Moment hierarchy for the transverse-field Ising ferromagnet on a modulated square lattice, J = (−0.2, −1, −1, −0.6), h = 3

Spins 1/2 with Pauli matrices X, Y, Z sit on an infinite square lattice with a periodic pattern of couplings. Its 2D cell has six sites (A1, A2, B1, B2, C1, C2), and A2(1,0) is A2 shifted by (1,0) cells. Each cell's twelve bonds form four symmetry classes:
class 1, J₁ = −0.2: A1–A2, A1–A2(1,0) (making chains)
class 2, J₂ = −1: A1–B1, A1–B1(−1,0), A2–B2(0,−1), A2–B2(−1,−1) (making chains)
class 3, J₃ = −1: B1–C1, B1–C1(1,0), B2–C2, B2–C2(−1,0) (making chains)
class 4, J₄ = −0.6: C1–C2, C1–C2(−1,0) (making chains)
H = Σ J ZᵢZⱼ − h Σ Xᵢ counts each bond once, with h = 3. Bound the ground-state energy per site, e.

Bounds and proved ranges are rounded outwards (lower ends down, upper ends up), and a tiny safety margin can shift even round values. Gaps and percentages come from the printed numbers.

Let z₁, z₂, z₃, z₄ be the means of ⟨ZZ⟩ over each class and x(A), x(B), x(C) those of ⟨X⟩ over each letter's sites. Then e = −(1/15)z₁ − (2/3)z₂ − (2/3)z₃ − 0.2 z₄ − x(A) − x(B) − x(C). Squares give a first bound. Products are symmetrized, so that anticommuting strings cancel, and a string outside H is bounded by ±1.
Call A1 site 0 and A2, A2(1,0), B1, B1(−1,0) sites 1 to 4, with T₁ = Z₀Z₁+Z₀Z₂, T₂ = Z₀Z₃+Z₀Z₄ and T₃ = X₀. For V = −1.13 + 0.03 T₁ + 0.23 T₂ + T₃,
  0 ≤ V² = 1.2769 − 0.0678 T₁ − 0.5198 T₂ − 2.26 T₃ + 0.0009 T₁² + 0.0138 T₁T₂ + 0.06 T₁T₃ + 0.0529 T₂² + 0.46 T₂T₃ + T₃².
On average T₁ = 2z₁, T₂ = 2z₂, T₃ = x(A), T₁² ≤ 4, T₁T₂ ≤ 4, T₁T₃ = 0, T₂² ≤ 4, T₂T₃ = 0 and T₃² = 1, so −0.1356 z₁ − 1.0396 z₂ − 2.26 x(A) ≥ −2.5473.
Call B1 site 0 and A1, A1(1,0), C1, C1(1,0) sites 1 to 4, with T₁ = Z₀Z₁+Z₀Z₂, T₂ = Z₀Z₃+Z₀Z₄ and T₃ = X₀. For V = −1.13 + 0.1 T₁ + 0.17 T₂ + T₃,
  0 ≤ V² = 1.2769 − 0.226 T₁ − 0.3842 T₂ − 2.26 T₃ + 0.01 T₁² + 0.034 T₁T₂ + 0.2 T₁T₃ + 0.0289 T₂² + 0.34 T₂T₃ + T₃².
On average T₁ = 2z₂, T₂ = 2z₃, T₃ = x(B), T₁² ≤ 4, T₁T₂ ≤ 4, T₁T₃ = 0, T₂² ≤ 4, T₂T₃ = 0 and T₃² = 1, so −0.452 z₂ − 0.7684 z₃ − 2.26 x(B) ≥ −2.5685.
Call C1 site 0 and B1, B1(−1,0), C2, C2(−1,0) sites 1 to 4, with T₁ = Z₀Z₁+Z₀Z₂, T₂ = Z₀Z₃+Z₀Z₄ and T₃ = X₀. For V = −1.13 + 0.17 T₁ + 0.1 T₂ + T₃,
  0 ≤ V² = 1.2769 − 0.3842 T₁ − 0.226 T₂ − 2.26 T₃ + 0.0289 T₁² + 0.034 T₁T₂ + 0.34 T₁T₃ + 0.01 T₂² + 0.2 T₂T₃ + T₃².
On average T₁ = 2z₃, T₂ = 2z₄, T₃ = x(C), T₁² ≤ 4, T₁T₂ ≤ 4, T₁T₃ = 0, T₂² ≤ 4, T₂T₃ = 0 and T₃² = 1, so −0.7684 z₃ − 0.452 z₄ − 2.26 x(C) ≥ −2.5685.
Multiplying by 0.4425, 0.4425 and 0.4251 and adding gives e ≥ −3.35562 + R, with the remainder R = −0.00667 z₁ − 0.00664 z₂ − 0.000003 z₃ − 0.00786 z₄ + 0.00005 x(A) + 0.00005 x(B) − 0.03928 x(C) (rounded away from zero). Since z₁ ≤ 1, z₂ ≤ 1, z₃ ≤ 1, z₄ ≤ 1, x(A) ≥ −1, x(B) ≥ −1 and x(C) ≤ 1, R ≥ −0.06056. So e ≥ −3.4162.

Any state bounds e from above. These repeat a unit along the given cell vectors, perhaps with commuting or disjoint gates on top, so that interval arithmetic can evaluate them on the infinite lattice.
optimized unit | repeated by | e ≤
six unentangled spins | (1,0) (0,1) | −3.0121
six spins with 12 commuting gates exp(−iθSᶻSᶻ), one a bond, in local axes | (1,0) (0,1) | −3.1165
two 12-site clusters | (4,0) (0,1) | −3.1020
two 12-site clusters joined by six 4-site gates | (4,0) (1,1) | −3.1237

The matrix ⟨P†Q⟩ over any list of operators is positive semidefinite in every state. A ground state averaged over symmetries keeps its energy, so entries can be equated under translations and 4 point operations, and many vanish or coincide by spin symmetries and time reversal. Optimizing over the remaining entries, or moments, is a semidefinite program, whose dual certificate is verified in interval arithmetic. Lists are centred on A1, B1 and C1, with 1 included, and reach is the sum of an operator's sites' distances from the centre, in bonds. For example, with A1, A2, B1, A2(1,0) as sites 0 to 3, the matrix's real part includes
P \ Q | Z₀ | Z₁ | Z₂ | Z₃ | iY₀
Z₀ | 1 | z₁ | z₂ | z₁ | x(A)
Z₁ | z₁ | 1 | ⟨Z₁Z₂⟩ | ⟨Z₁Z₃⟩ | 0
Z₂ | z₂ | ⟨Z₁Z₂⟩ | 1 | ⟨Z₂Z₃⟩ | 0
Z₃ | z₁ | ⟨Z₁Z₃⟩ | ⟨Z₂Z₃⟩ | 1 | 0
iY₀ | x(A) | 0 | 0 | 0 | 1

rung | operators added (how many at each centre) | moments | e ≥ | relative gap to −3.1237 | seconds
1 | X, Y, Z to reach 1 (15+15+15); H's own bond strings to reach 1 (4+4+4) | 60 | −3.1952 | 2.3% | <0.1
2 | X, Y, Z to reach 3 (75+75+75); H's own bond strings to reach 5 (36+36+36) | 642 | −3.1405 | 0.54% | 0.3
3 | other Pauli strings on bonds to reach 1 (32+32+32) | 1368 | −3.1351 | 0.36% | 1
4 | X, Y, Z to reach 5 (183+183+183); other Pauli strings on bonds to reach 3 (128+128+128) | 4286 | −3.1331 | 0.30% | 21

Starting from rung 3's −3.1351, each group of operators is either dropped or extended by one shell, and the extensions' gains were used to choose rung 4:
operators | e ≥ if dropped | next reach (how many) | moments | e ≥ if extended
X, Y, Z | −3.1752 | 4 (123+123+123) | 1935 | −3.1341
H's own bond strings | −3.1351 | 7 (64+64+64) | 1809 | −3.1351
other Pauli strings on bonds | −3.1405 | 3 (128+128+128) | 2882 | −3.1342
Dropping X, Y, Z costs most, 0.0401 or 352% of that rung's gap.

Rung 4 raises the −3.4162 worked out above to −3.1331, with a separate certificate that isn't printed. So −3.1331 ≤ e ≤ −3.1237, which is 0.1116 to 0.1210 below the unentangled state's −3.0121. Quantum Monte Carlo on 1056 sites at temperature 1/10 gives an uncertified −3.1329 ± 0.0011. Minimizing and maximizing a mean under rung 3 and e ≤ −3.1237 bounds it too.
symmetry-averaged mean | rung 4, uncertified | best trial state | proved range
z₁ | 0.047 | 0.019 | −0.083 to 0.196
z₂ | 0.195 | 0.186 | 0.115 to 0.300
z₃ | 0.204 | 0.187 | not run
z₄ | 0.138 | 0.059 | not run
x(A) | 0.962 | 0.966 | not run
x(B) | 0.929 | 0.936 | not run
x(C) | 0.946 | 0.960 | 0.872 to 0.980
ZZ on A1–C1 (2 steps) | 0.101 | not run | −0.008 to 0.234
ZZ on A1–A1(1,0) (2 steps) | 0.061 | not run | −0.050 to 0.204
ZZ on A1–C2 (3 steps) | 0.037 | not run | −0.059 to 0.166
ZZ on A1–A2(−1,0) (3 steps) | 0.012 | not run | not run
ZZ on A1–B2 (4 steps) | 0.026 | not run | not run

At other values of h, rung 3 and a state with commuting gates, its repeating unit and angles chosen afresh for each row, give these bounds, beside some of the rung's uncertified means:
h | e ≥ | e ≤ | relative gap | x(A) | x(B) | x(C) | ZZ on A1–C1
0 | −1.6001 | −1.5999 | 0.013% | 0.00 | 0.00 | 0.00 | 1.00
1 | −1.7660 | −1.7635 | 0.14% | 0.41 | 0.28 | 0.33 | 0.86
2 | −2.2847 | −2.2608 | 1.1% | 0.77 | 0.65 | 0.68 | 0.48
4 | −4.0960 | −4.0891 | 0.17% | 0.98 | 0.96 | 0.97 | 0.05
5 | −5.0754 | −5.0720 | 0.067% | 0.99 | 0.98 | 0.98 | 0.03
7 | −7.0531 | −7.0518 | 0.018% | 0.99 | 0.99 | 0.99 | 0.02